Delsarte–Yudin bounds for 84 particles on the sphere S² with the image-screened repulsion 1/r − 1/√(r² + 0.04)

N = 84 classical particles lie on the unit sphere in ℝ³, and r is the chord between two. The energy E sums 1/r − 1/√(r² + 0.04) over all 3486 pairs, and E₀ is its minimum.

Bounds are rounded outwards (lower ones down, upper ones up). Gaps come from the printed bounds, and shares of the gap are rounded so that they add up.

Write 1/r − 1/√(r² + 0.04) as f(t), with t = x·y = 1 − r²/2. The zonal polynomials of S² are P₁ = t, P₂ = (3t² − 1)/2, P₃ = (5t³ − 3t)/2, P₄ = (35t⁴ − 30t² + 3)/8, P₅ = (63t⁵ − 70t³ + 15t)/8, P₆ = (231t⁶ − 315t⁴ + 105t² − 5)/16, P₇ = (429t⁷ − 693t⁵ + 315t³ − 35t)/16, … By the addition theorem, each structure factor S_k = 1 + (1/42) Σ_pairs P_k(t) is a sum of squares. For h = Σ c_k P_k,
E = 3528 c₀ − 42 h(1) + Σ_pairs (f − h) + 42 Σ_(k≥1) c_k S_k,
so E₀ ≥ 3528 c₀ − 42 h(1) if h ≤ f and c₁, c₂, … ≥ 0.

Where should h touch f? The uniform moments are ⟨t^j⟩ = 0, 1/3, 0, 1/5, 0, 1/7, 0, 1/9, 0, … If S₁ to S_m vanished, a particle's 83 partners would have Σ t^j = 84⟨t^j⟩ − 1 = −1, 27, −1, 79/5, −1, 11, −1, 25/3, −1, … up to j = m. Rule m, the Gauss or Radau quadrature for these sums, puts w partners at each root t of a polynomial. As f's derivatives are nonnegative, its Hermite interpolant there is an h ≤ f. Each has c_k ≥ 0, and proves E₀ ≥ 42 Σ w f. The last column is the rule's own 1 + Σ w P_(m+1)(t), which no real configuration can make negative. The table skips some m, and its entries are calculated from the unrounded t and w.
m | polynomial | t (w) | f(t) | lower bound | S_(m+1)
1 | 83t + 1 | −0.012 (83) | 0.006844 | 23.8 | −40
2 | (t + 1)(41t − 13) | −1 (20.74), 0.317 (62.26) | 0.002481, 0.01226 | 34.2 | −44
3 | 40t² + t − 13 | −0.583 (41.47), 0.558 (41.53) | 0.003518, 0.02325 | 46.6 | −31
4 | (t + 1)(65t² − 24t − 13) | −1 (9.21), −0.299 (42.49), 0.668 (31.3) | 0.002481, 0.004721, 0.03544 | 55.9 | −33
7 | 595t⁴ + 35t³ − 495t² − 15t + 48 | −0.863 (14.38), −0.350 (26.97), 0.320 (27), 0.835 (14.65) | 0.002758, 0.004458, 0.01233, 0.09683 | 80.2 | −21
11 | 264t⁶ + 33t⁵ − 345t⁴ − 30t³ + 110t² + 5t − 5 | −0.934 (7.03), −0.669 (14.8), −0.256 (19.2), 0.210 (19.24), 0.625 (14.96), 0.899 (7.77) | 0.002609, 0.003250, 0.004962, 0.009889, 0.02963, 0.1923 | 96.17 | −15
15 | degree 8 | −0.963 (3.91), −0.813 (8.62), …, 0.440 (13.14), 0.720 (10.14), 0.914 (6) | 0.002551, 0.002874, …, 0.01643, 0.04525, 0.2384 | 99.852 | −2.7
16 | degree 9 | −1 (0.78), −0.932 (4.86), …, 0.446 (12.85), 0.721 (10.02), 0.914 (5.98) | 0.002481, 0.002614, …, 0.01672, 0.04566, 0.2390 | 99.886 | 9.2
At m = 17, the rule has a root outside (−1, 1). Rule 16 has S₁₈ = 15, S₁₉ = −9.5, S₂₀ = −1.5, S₂₁ = 0.62, S₂₂ = −0.61.

For an explicit h of degree 7, round the nodes to −0.9, −0.9, −0.4, −0.4, 0.3, 0.3, 0.8, 0.8 (doubled where h is tangent). Calculated unrounded and shown to 4 decimals, f's divided differences are
order 0: 0.0027, 0.0027, 0.0042, 0.0042, 0.0118, 0.0118, 0.0736, 0.0736
order 1: 0.0021, 0.0031, 0.0045, 0.0109, 0.025, 0.1235, 0.5266
order 2: 0.002, 0.0028, 0.0091, 0.0202, 0.1971, 0.8061
order 3: 0.0017, 0.0052, 0.0158, 0.1474, 1.2181
order 4: 0.003, 0.0088, 0.1097, 0.8922
order 5: 0.0049, 0.0593, 0.6521
order 6: 0.032, 0.3487
order 7: 0.1863
h = 0.0027 + 0.0021(t + 0.9) + 0.002(t + 0.9)² + 0.0017(t + 0.9)²(t + 0.4) + 0.003(t + 0.9)²(t + 0.4)² + 0.0049(t + 0.9)²(t + 0.4)²(t − 0.3) + 0.032(t + 0.9)²(t + 0.4)²(t − 0.3)² + 0.1863(t + 0.9)²(t + 0.4)²(t − 0.3)²(t − 0.8)
= 0.0055 + 0.0117t + 0.0402t² + 0.0096t³ − 0.1472t⁴ − 0.0541t⁵ + 0.2556t⁶ + 0.1863t⁷
= 0.026 + 0.0564 P₁ + 0.0644 P₂ + 0.0588 P₃ + 0.046 P₄ + 0.0314 P₅ + 0.0177 P₆ + 0.0069 P₇.
Here f − h = (t + 0.9)²(t + 0.4)²(t − 0.3)²(t − 0.8)² f⁽⁸⁾(ξ)/40320 ≥ 0, h(1) = 0.3076 and E₀ ≥ 78.

Rule 16 violates S₁₉ ≥ 0. Linear programs go further, with h ≤ f proved in interval arithmetic.
degree | k > 16 held at S_k ≈ 0 | nearest shells t (w) with w ≥ 0.01, uncertified | lower bound | next S_k ≤ −0.002 (k ≤ 42) | seconds
19 | 19 | 0.448 (12.77), 0.722 (9.99), 0.914 (5.98) | 99.891 | S₂₀ = −10 | 0.1
20 | 19, 20 | 0.452 (12.52), 0.722 (9.94), 0.914 (5.97) | 99.900 | S₂₁ = −9.9 | 0.1
21 | 19, 20, 21 | 0.466 (11.28), 0.724 (9.77), 0.914 (5.95) | 99.922 | S₂₂ = −5.3 | 0.1
22 | 19, 20, 21, 22 | 0.484 (9.22), 0.726 (9.63), 0.914 (5.94) | 99.934 | S₂₃ = −7.8 | 0.2
42 | 19, 20, 21, 22, 23, 24, 25, 26, 27, 31, 32, 36, 37, 38, 39, 40, 41 | 0.677 (5.55), 0.754 (5.23), 0.915 (5.81) | 100.046 | – | 0.3

The best of 1000 numerical descents has, numerically, the point group C2, 43 kinds of site and the Delaunay coordinations 5 (×12), 6 (×72), with t from −1 to 0.930. Its verified energy gives 100.046 ≤ E₀ ≤ 100.458. Relative to the upper bound, the gap is 76% at degree 1, 66% at 2, 54% at 3, 44% at 4, 20% at 7, 4.3% at 11, 0.60% at 15, 0.57% at 16, 0.56% at 19, 0.56% at 20, 0.53% at 21, 0.52% at 22 and 0.41% at 42.

Of the remaining gap of 0.412, Σ (f − h) supplies 57.9% (all shares are uncertified, and from unrounded values). Here the trial's pairs are assigned to the relaxed optimum's nearest shell in t, for the first 7 of 17:
r | partners, relaxed | partners, trial | share of gap
0.412 | 5.81 | 5.86 | 43.5%
0.701 | 5.23 | 5.1 | 4.3%
0.804 | 5.55 | 6.05 | 0.7%
1.040 | 9.18 | 8.57 | 0.2%
1.157 | 4.86 | 4.81 | under 0.1%
1.270 | 1.02 | 2.86 | under 0.1%
1.343 | 10.1 | 7.29 | under 0.1%
The S_k supply 42.1%, with 21.0% from those that the next table leaves out. Forbidding P_k at degree 42 adds the last column to the relative gap. A 0 means zero within the solvers' tolerance.
k | c_k | relaxed S_k | trial S_k | share of gap | loss
1 | 0.101 | 0 | 1.7×10⁻⁷ | under 0.1% | 88%
2 | 0.133 | 0 | 0.00013 | 0.2% | 72%
8 | 0.0765 | 0 | 0.0051 | 4.0% | 16%
12 | 0.0172 | 0 | 0.047 | 8.3% | 3.2%
14 | 0.00430 | 0 | 0.050 | 2.2% | 0.85%
15 | 0.00163 | 0 | 0.11 | 1.8% | 0.24%
16 | 0 | 2.1 | 4.7 | 0% | 0
17 | 0 | 11 | 6.6 | 0% | 0
18 | 0 | 1.6 | 1.5 | 0% | 0
19 | 0.000731 | 0 | 0.61 | 4.6% | 0.098%

No slack term can exceed the gap, so a ground state has every r ≥ 0.22 (by interval bounds on the last f − h; the trial's least is 0.373) and S₁ ≤ 0.412/(42c₁) ≤ 0.098, or |Σx| ≤ 2.9.